Lower bounds from smaller clusters, for charges (−2, +1, −1, +2) of masses (5, 3, 3, 1) in a plane

Four point charges move in a continuous plane, with H = Σ pᵢ²/2mᵢ + Σᵢ<ⱼ qᵢqⱼ/rᵢⱼ and ħ = 1. Particles 1 to 4 have charges −2, +1, −1, +2 and masses 5, 3, 3, 1. E is the bottom of the spectrum, at zero total momentum. Labels such as 12 name groups of particles. Bound E by splitting H.

Bounds are rounded outwards (lower ones down, upper ones up), with each ν in the sums over pairs rounded down. Gaps, and percentages of them, come from the printed numbers.

If H is split into pieces, E is at least the sum of their ground energies. An attraction −g/r with kinetic energy νk²/2, where the momentum k is conjugate to the separation, has the ground energy −2g²/ν. An isolated pair has ν = 1/mᵢ + 1/mⱼ:
attracting pairs | g | ν | energy alone
12 | 2 | 8/15 | −15
14 | 4 | 1.2 | −80/3
23 | 1 | 2/3 | −3
34 | 2 | 4/3 | −6

Drop the repulsions (13, 24) and divide each particle's kinetic energy equally among its attractions. Rounded down, the pairs get ν₁₂ = 4/15; ν₁₄ = 0.6; ν₂₃ = 1/3; ν₃₄ = 2/3, so E ≥ −2[4/(4/15) + 16/0.6 + 1/(1/3) + 4/(2/3)] ≥ −101.34. Better, particle 1 gives 0.65 to 12 and 0.35 to 14; 2 gives 0.86 to 12 and 0.14 to 23; 3 gives 0.48 to 23 and 0.52 to 34; 4 gives 0.76 to 14 and 0.24 to 34. Then ν₁₂ = 5/12; ν₁₄ = 0.83; ν₂₃ = 0.2066; ν₃₄ = 0.4133, and E ≥ −2[4/(5/12) + 16/0.83 + 1/0.2066 + 4/0.4133] ≥ −86.80.

At zero total momentum p₁ can be eliminated, and any combination Σcₙpₙ with cⱼ − cᵢ = 1 (and c₁ = 0) is conjugate to the separation of i and j. A semidefinite program picks
k₁₂ = p₂ + 0.396p₃ + 0.184p₄, ν₁₂ = 0.468
k₁₄ = 0.145p₂ + 0.294p₃ + p₄, ν₁₄ = 1.057
k₂₃ = −0.334p₂ + 0.666p₃ + 0.105p₄, ν₂₃ = 0.315
k₃₄ = −0.1p₂ − 0.578p₃ + 0.422p₄, ν₃₄ = 0.683
To three decimals, Σνk² is 0.532p₂² + 0.533p₃² + 1.198p₄² + 0.4p₂·p₃ + 0.399p₂·p₄ + 0.401p₃·p₄, and twice the kinetic energy is 0.533p₂² + 0.533p₃² + 1.2p₄² + 0.4p₂·p₃ + 0.4p₂·p₄ + 0.4p₃·p₄. Unrounded, the latter minus the former is positive semidefinite. So E ≥ −2[4/0.468 + 16/1.057 + 1/0.315 + 4/0.683] ≥ −65.44.

A triple can also keep part of a repulsion. Each takes a positive part of the kinetic form, which fixes its three ν (rounded here, with their shares of the isolated values; the rest of each is spent in triples that lack that pair). Its energy is at least inf (hφ)/φ for its Hamiltonian h and any φ > 0 (Barta). Here log φ is a polynomial of 255 terms in compactified distances, and Bernstein expansions verify the infimum. With optimized shares:
124: potential −1.62/r₁₂ − 2.36/r₁₄ + 2/r₂₄, with ν₁₂ = 0.3839 (72%), ν₁₄ = 0.6504 (54%), ν₂₄ = 0.5182 (39%). Its pair 14 alone would have −17.13, and the triple is above −17.400.
123: potential −0.38/r₁₂ − 1/r₂₃ + 0.52/r₁₃, with ν₁₂ = 0.1375 (26%), ν₂₃ = 0.4755 (71%), ν₁₃ = 0.1328 (25%). Its pair 23 alone would have −4.206, and the triple is above −4.369.
134: potential −1.64/r₁₄ − 2/r₃₄ + 1.48/r₁₃, with ν₁₄ = 0.5466 (46%), ν₃₄ = 0.9993 (75%), ν₁₃ = 0.1895 (36%). Its pair 14 alone would have −9.841, and the triple is above −13.395, by a smaller φ of 71 terms.
No attraction goes to 234. So E ≥ −17.400 − 4.369 − 13.395 ≥ −35.17.

From above, 200 correlated Gaussians give E ≤ −31.56, in ball arithmetic. Relative to that energy:
pieces | E ≥ | gap | seconds
pairs, equal shares | −101.34 | 221% | –
pairs, tuned shares | −86.80 | 175% | –
pairs, mixed momenta | −65.44 | 107% | 0.03
triples | −35.17 | 11% | 200
Thus −35.17 ≤ E ≤ −31.56, from the row for triples. Triples close 89% of the gap that pairs leave.

The rest is uncertified. The triples' own trial energies add up to −33.87, so up to about 36% of their gap comes from bounding them, and the rest from the splitting. With the repulsions dropped, the best triples would give about −62.8. In the Gaussian state the repulsion is 8.12 (13) and 10.6 (24), or 55% of the pairs' gap of 33.88. Each triple's mean in that state exceeds its bound. The last column is the loss, relative to |E|, of the best splitting without that triple and its copies.
triple | mean | excess, over all copies | loss without it
124 | −16.309 | 1.091 | 32%
123 | −3.730 | 0.639 | 3.1%
134 | −11.531 | 1.864 | 25%

The relaxations' optimal ⟨1/r⟩, beside the Gaussian state's:
pairs | coupling | pairs' optimum | triples' optimum | Gaussians
12 | −2 | 17.1 | 9.8 | 9.87
13 | +2 | dropped | 4.2 | 4.06
14 | −4 | 15.1 | 11 | 11.7
23 | −1 | 12.7 | 7.0 | 5.37
24 | +2 | dropped | 4.2 | 5.29
34 | −2 | 11.7 | 6.1 | 4.92